Entropy of a five-state model with exclusions on the square lattice

Each site of the infinite square lattice is in one of the states a, b, c, d, e. Nearest neighbours may not form the pairs ae, bc, bd, be, cc or dd, in either order. All allowed configurations have weight 1. Bound κ = lim Z^(1/N), where Z sums these weights on a rectangle of N sites with free boundaries. The entropy per site is ln κ.

Bounds are rounded outwards (lower ones down, upper ones up), and the gaps between them come from the printed numbers.

Let λₙ and μₙ be the growth factors of Z per row on an open strip and on a cylinder, with rows of n sites. Building Z column by column instead uses a matrix S that is symmetric, because the weights are mirror symmetric. Rayleigh's principle for S, with half of a strip as trial vector, gives κ^(n−m) ≥ λₙ/λₘ for odd m < n, and tr Sⁿ gives κⁿ ≤ μₙ for even n (Calkin–Wilf).

Each growth factor is the top eigenvalue of a transfer matrix T. Rows equivalent under spatial symmetry or exchanging c with d form one class. Entry (i, j) sums the weights of all rows of class j that can follow one of class i. Rows that are forbidden, or that nothing can follow, are left out.

Strip of 1, on a, b, c, e: T = [1 1 2 0; 1 1 0 0; 1 0 1 1; 0 0 2 1] has the characteristic factor x⁴ − 4x³ + x² + 6x − 2, so λ₁ ≈ 3.1358.
Strip of 2, on aa, ab, ac, bb, cd, ce, ee: T = [1 2 4 1 2 0 0; 1 2 2 1 0 0 0; 1 1 3 0 1 2 0; 1 2 0 1 0 0 0; 1 0 2 0 1 2 1; 0 0 2 0 1 3 1; 0 0 0 0 2 4 1] maps (30, 17, 26, 10, 23, 22, 21) to (224, 126, 192, 74, 170, 162, 155), so 162/22 ≤ λ₂ ≤ 224/30. Numerically, λ₂ ≈ 7.3921. Closing it changes nothing, so μ₂ = λ₂.
Cylinder of 3, on aaa, aab, aac, abb, acd, bbb, cde, cee, eee: T = [1 3 6 3 6 1 0 0 0; 1 3 4 3 2 1 0 0 0; 1 2 5 1 4 0 2 0 0; 1 3 2 3 0 1 0 0 0; 1 1 4 0 3 0 2 2 0; 1 3 0 3 0 1 0 0 0; 0 0 2 0 2 0 3 4 1; 0 0 0 0 2 0 4 5 1; 0 0 0 0 0 0 6 6 1] maps (25, 17, 19, 12, 16, 9, 12, 11, 11) to (331, 229, 254, 159, 212, 121, 161, 146, 149), so 331/25 ≤ μ₃ ≤ 149/11. Numerically, μ₃ ≈ 13.339.

Each eigenvalue lies between a Rayleigh quotient and the largest ratio (Tv)ᵢ/vᵢ of a positive vector (Collatz–Wielandt), and what follows uses those enclosures unrounded, or the exact values. The table takes the best m, and gives the least gap so far in ln κ over the entropy, Δ ≈ 0.869 per site. The time at n = 5 includes finding μ₅.
n | m | κ ≥ | κ ≤ | gap/Δ | time
2 | 1 | 2.3573 | 2.7189 | 16% | <0.01 s
3 | 1 | 2.3666 | – | 16% | <0.01 s
4 | 3 | 2.3793 | 2.4245 | 2.2% | 0.01 s
5 | 3 | 2.3801 | – | 2.1% | 0.04 s
6 | 5 | 2.3817 | 2.3921 | 0.50% | 0.4 s
7 | 5 | 2.3820 | – | 0.49% | 0.7 s
8 | 7 | 2.3826 | 2.3857 | 0.15% | 17 s

Parity matters here: μ₃^(1/3) = 2.372 is below κ. The trial vector may also weight the states a, b, c, d, e along each side of the strip: (7, 5, 6, 6, 5) lifts √(λ₃/λ₁) from 2.3666 to 2.3813, and (9, 6, 7, 7, 7) lifts √(λ₅/λ₃) from 2.3801 to 2.3831.

Altogether 2.3831 ≤ κ ≤ 2.3857, so 0.8684 ≤ ln κ ≤ 0.8695. With activities exp(∓0.1) for state a, μ₈ gives κ ≤ 2.3067 and κ ≤ 2.5057. By convexity, with κ ≥ 2.3831, its share ρ of the sites obeys 0.32 ≤ ρ ≤ 0.51.